The saturation field of the extended Hubbard model on the honeycomb lattice

Spin-½ electrons move on an infinite two-dimensional lattice with sites A and B in each cell. Each cell's bonds, with the far end's cell offset in brackets, are A–B, B–A(1,0), B–A(0,1). Each site has three bonds.

  H = Σ_bonds [−t T_ij + V n_i n_j] + Σ_sites U d_i,

with T_ij = Σ_σ (c†_iσ c_jσ + h.c.), n_i = n_i↑ + n_i↓ and d_i = n_i↑ n_i↓. Here t = 1, V = 1 and U = 4. There is n = 1 electron per site. A field adds −ω times the total Sᶻ. What is the least ω = ω_c at which the state with all spins up is a ground state?

Bounds are rounded outwards (lower ones down, upper ones up), and Lanczos's values of Δ up; a tiny safety margin can shift even round values. Percentages come from the printed bounds.

A lower bound on ω_c. The polarized state cannot hop, and is an eigenstate of H with energy 1.5 per site. If one flipped spin changes H by Δ, a dilute gas of them wins for ω < −Δ. Apply S⁻_A − S⁻_B, summed over the cells R with phase exp(ik·R) at k = (0, 0). Lanczos's recursion from this state has the diagonal elements 0, 3, 4, 4, 4 and squared couplings 12, 8, 12, 20/3. Two vectors give Δ = 1.5 − √(2.25 + 12) ≤ −2.2749, and further ones −2.6783, −2.8255 and −2.8582.
A larger basis has every configuration, up to translation, that H reaches in a few steps from a flip within one site. With 128 of them, the lowest Δ is about −2.876 at k = (0, 0), −2.579 at (0, π/2), −2.041 at (0, π), −2.485 at (π/3, −π/3), −1.645 at (2π/3, −2π/3), −2.372 at (2π/3, 2π/3) and −2.070 at (π, π/2). At k = (0, 0) the proved bounds are:
steps | configurations | ω_c is at least
1 | 8 | 2.2749
2 | 20 | 2.6783
3 | 38 | 2.8255
4 | 62 | 2.8601
6 | 128 | 2.8764
9 | 272 | 2.8781
Going on to 470 configurations adds nothing at this precision.
The flip can also fall apart. A hole at k = (0, 0) changes H by at most −6.0000, and a distant down electron at k = (0, 0) by at most 4.0000, so ω_c ≥ 2, which is no better.

An upper bound. Spread the terms of one cell of H − ωSᶻ − μ Σ n_i over equivalent places in a cluster operator h. The whole is then a positive sum of symmetric copies of h, so if all spins up is lowest in each, it is an exact ground state. The table has the least ω for which this was proved, with each type of term's total shared equally and with the shares optimized. All sites are equivalent. Sites are named by position, so B10 is site B of cell (1,0).
row | sites | bonds | equal weights | optimized | excess over 2.8781 | seconds
(a) | A00 B00 | 1 | 5.521 | 5.521 | 92% | <0.1
(b) | A00 B00 A01 | 2 | 5.517 | 4.501 | 56% | 0.1
(c) | A00 B00 A01 A10 | 3 | 6.421 | 4.001 | 39% | 0.1
(d) | A01 B01 A10 B10 A11 | 4 | 4.893 | 3.921 | 36% | 0.4
(e) | A00 B00 A01 B01 A10 | 4 | 5.944 | 3.769 | 31% | 0.4
(f) | B00 A01 B01 A10 B10 A11 | 6 | 3.829 | 3.829 | 33% | 0.4
(g) | A01 B01 A02 B10 A11 B11 | 5 | 6.084 | 3.573 | 24% | 0.8
(h) | A00 B00 A01 B01 A10 B10 A11 | 7 | 4.357 | 3.567 | 24% | 3
(i) | A01 B01 A02 B02 B10 A11 B11 | 6 | 5.848 | 3.485 | 21% | 3

Row (a), with sites numbered from 1 as listed, has bonds 12. At ω = 5.53 and μ = 6.751, take
  h = −3 T_12 + 8(d_1 + d_2)/2 + 3 n_1 n_2 − 13.502(n_1 + n_2)/2 − 11.06(Sᶻ_1 + Sᶻ_2)/2.
All spins up has −16.032. With Sᶻ lower by ½, 1, 3/2, … the lowest levels exceed that by about 0.01, 0.009, 5.54, 11.06. So ω_c ≤ 5.53. The table's 5.521 has a separate certificate, not shown, with less rounded coefficients.

Row (b) has bonds 12 23. At ω = 4.51 and μ = 5.768, take
  h = −3(T_12 + T_23)/2 + 1.5(d_1 + d_3)/2 + 6.5 d_2 + 3(n_1 n_2 + n_2 n_3)/2 − 4.774(n_1 + n_3)/2 − 6.762 n_2 − 4.513(Sᶻ_1 + Sᶻ_3)/2 − 4.507 Sᶻ_2.
All spins up has −13.046. The levels exceed that by about 0.08, 0.007, 0.66, 2.15, 6.33, 9.02. So ω_c ≤ 4.51. The table's 4.501 has a separate certificate.

Row (e) has bonds 12 23 25 34. At ω = 3.77 and μ = 5.169, take
  h = −0.638(T_12 + T_25)/2 − 1.856 T_23 − 0.506 T_34 + 0.677(d_1 + d_5)/2 + 4.869 d_2 + 2.509 d_3 − 0.055 d_4 + 2.957(n_1 n_2 + n_2 n_5)/2 − 0.076 n_2 n_3 + 0.119 n_3 n_4 − 3.431(n_1 + n_5)/2 − 5.384 n_2 − 1.365 n_3 − 0.158 n_4 − 0.802(Sᶻ_1 + Sᶻ_5)/2 − 3.133 Sᶻ_2 − 2.968 Sᶻ_3 − 0.637 Sᶻ_4.
All spins up has −11.108. The levels exceed that by about 0.05, 0.0007, 0.01, 0.03, 0.36, 0.72, 1.50, 2.07, 5.70, 7.54. So ω_c ≤ 3.77. The table's 3.769 has a separate certificate.

Row (g) has bonds 12 23 25 45 56. At ω = 3.58 and μ = 5, take
  h = −0.957(T_12 + T_23 + T_45 + T_56)/4 − 2.043 T_25 + 0.625(d_1 + d_3 + d_4 + d_6)/4 + 7.375(d_2 + d_5)/2 + 3.827(n_1 n_2 + n_2 n_3 + n_4 n_5 + n_5 n_6)/4 − 0.827 n_2 n_5 − 4.14(n_1 + n_3 + n_4 + n_6)/4 − 5.86(n_2 + n_5)/2 − 1.135(Sᶻ_1 + Sᶻ_3 + Sᶻ_4 + Sᶻ_6)/4 − 6.025(Sᶻ_2 + Sᶻ_5)/2.
All spins up has −10.58. The levels exceed that by about 0.12, 0.002, 0.09, 0.08, 0.006, 0.28, 0.52, 0.71, 1.44, 1.66, 5.39, 7.16. So ω_c ≤ 3.58. The table's 3.573 has a separate certificate.

Row (i) is best, and equal weights reach only 3.829. Result: 2.8781 ≤ ω_c ≤ 3.485. So no larger complex can lie more than 0.6069 per flip below the best of the trial states. The upper bound comes from row (i), by a separate certificate that is not shown.